A dilute three-dimensional Bose gas with four repulsive steps

Spinless bosons fill space, with ħ = mass = 1 and a pair potential v(r) that is 100 up to r = 0.7, 25 up to r = 0.8, 2.25 up to r = 0.9, 1 up to r = 1 and 0 beyond. We bound the ground-state energy per particle, e, in the thermodynamic limit, at the densities n = 0.0002, n = 2×10⁻⁸, n = 2×10⁻¹⁰ and n = 2×10⁻¹³.

Bounds on e are rounded outwards (lower ones down, upper ones up), and the gaps between them come from the printed numbers. Each k² is rounded down.

Solve ∇²f = vf outwards, with sinh(κr)/r and cosh(κr)/r, κ = √v: κ = 10 gives f′/f = 8.571 at r = 0.7, κ = 5 gives f′/f = 5.148 at r = 0.8, κ = 1.5 gives f′/f = 2.938 at r = 0.9 and κ = 1 gives f′/f = 1.956 at r = 1. Matching 1 − a/r gives the scattering length a = 1.956/2.956 = 0.6617. Energies marked * are in units of the dilute limit, 2πna. The mean field would give e* ≤ 19.790.

Dyson's lemma. If −∇²f + vf = k²f has f > 0 and f′ ≥ 0 up to R, then integrating along rays in the other particles' Voronoi cells gives H ≥ k²X/2, where X counts the particles with a neighbour within R. The others form a packing, so their share is at most √2/(nR³) (Hales), and e ≥ k²(1 − share)/2.

From above, take such an f with f′(b) just above 0, scaled to 1 from b on. Its product over pairs has e = (n/2)∫g(v − ½∇²ln f) (Jackson–Feenberg). The bracket is nonnegative, and as f ≤ 1 the pair distribution obeys g ≤ f²/(1 − h)², with h = n∫(1 − f²). So e ≤ e₂/(1 − h)², where e₂ = (n/2)∫(f′² + vf²).

Quantity | n = 0.0002 | n = 2×10⁻⁸ | n = 2×10⁻¹⁰ | n = 2×10⁻¹³
na³ | 0.0000579 | 5.79×10⁻⁹ | 5.79×10⁻¹¹ | 5.79×10⁻¹⁴
R | 24 | 530 | 2600 | 26000
k² | 0.000151 | 1.33×10⁻⁸ | 1.12×10⁻¹⁰ | 1.12×10⁻¹³
packed share | 0.512 | 0.475 | 0.402 | 0.402
e* ≥ | 0.0443 | 0.0419 | 0.0402 | 0.0402
b | 8 | 200 | 800 | 8000
h | 0.0222 | 0.00133 | 0.000213 | 0.0000213
e₂* | 1.1084 | 1.0040 | 1.0010 | 1.0001
e* ≤ | 1.1594 | 1.0067 | 1.0015 | 1.0002

Cells (Lieb–Yngvason). In Neumann cells of side ℓ, keep a share η of the kinetic energy, with gap Δ = ηπ²/(2ℓ²), and turn the rest into UX, with U = (1 − η)k²/2. In the constant state |0⟩ of p particles, let q be the chance that a pair is within R, and q₀ ≤ 1 its value without walls. Then ⟨X⟩ ≥ x = p(q/q₀)(1 − (1 − q₀)^(p−1)), and counting pairs gives ⟨X²⟩/⟨X⟩ ≤ w = min(p, p(p − 1)q[2 + (p − 2)(4q₀ + (p − 3)q)]/x). Since X ≥ X|0⟩⟨0|X/⟨X⟩, the cell's energy Eₚ is at least the smaller root of E² − (Δ + Uw)E + ΔUx, and E₁ = 0. If Eₚ ≥ μp − c up to a p at which Eₚ ≥ μp, superadditivity extends that to all p, and e ≥ μ − c/(nℓ³). The tables show a few p, and their x, w and Eₚ* use unrounded inputs.

n = 0.0002: ℓ = 22, R = 9.1, k² = 0.00301 and η = 0.42 give Δ* = 5.15, U* = 1.05 and q = 0.1770. Take μ* = 0.2718.
p | 2 | 4 | 6
x | 0.3541 | 1.557 | 2.966
w | 2.000 | 4.000 | 6.000
Eₚ* | 0.2744 | 1.009 | 1.633
Eₚ* − μ*p | −0.2692 | −0.0782 | 0.0022
The worst of all p ≤ 6 is p = 1, so e* ≥ 0.2718 − 0.2718/2.1296, which certifies 0.144.

n = 2×10⁻⁸: ℓ = 630, R = 130, k² = 9.11×10⁻⁷ and η = 0.24 give Δ* = 35.9, U* = 4.16 and q = 0.02885. Take μ* = 0.6915.
p | 2 | 5 | 10 | 14
x | 0.05769 | 0.5458 | 2.245 | 4.234
w | 2.000 | 2.764 | 5.543 | 9.393
Eₚ* | 0.1958 | 1.788 | 6.379 | 9.685
Eₚ* − μ*p | −1.1872 | −1.6695 | −0.536 | 0.004
The worst of all p ≤ 14 is p = 5, so e* ≥ 0.6915 − 1.6695/5.00094, which certifies 0.357.

n = 2×10⁻¹⁰: ℓ = 3700, R = 550, k² = 1.19×10⁻⁸ and η = 0.18 give Δ* = 78.0, U* = 5.87 and q = 0.01157. Take μ* = 0.9356.
p | 2 | 5 | 10 | 19 | 27
x | 0.02314 | 0.2267 | 0.9860 | 3.527 | 6.869
w | 2.000 | 2.281 | 3.262 | 6.826 | 12.20
Eₚ* | 0.1182 | 1.150 | 4.892 | 15.79 | 25.29
Eₚ* − μ*p | −1.753 | −3.528 | −4.464 | −1.9864 | 0.0288
The worst of all p ≤ 27 is p = 10, so e* ≥ 0.9356 − 4.464/10.1306, which certifies 0.494.

n = 2×10⁻¹³: ℓ = 49000, R = 4700, k² = 1.91×10⁻¹¹ and η = 0.1 give Δ* = 247, U* = 10.3 and q = 0.003311. Take μ* = 1.311.
p | 2 | 11 | 23 | 48 | 72
x | 0.006621 | 0.3582 | 1.612 | 6.867 | 14.91
w | 2.000 | 2.411 | 3.847 | 10.37 | 21.60
Eₚ* | 0.06317 | 3.406 | 15.15 | 59.51 | 103.9
Eₚ* − μ*p | −2.55883 | −11.015 | −15.003 | −3.418 | 9.508
The worst of all p ≤ 72 is p = 23, so e* ≥ 1.311 − 15.003/23.5298, which certifies 0.673.

Result | n = 0.0002 | n = 2×10⁻⁸ | n = 2×10⁻¹⁰ | n = 2×10⁻¹³
e* ≥, cells reoptimized for Temple's Ux(Δ − Uw)/(Δ − Ux) | 0.112 | 0.317 | 0.476 | 0.665
best gap/upper bound | 88% | 65% | 51% | 33%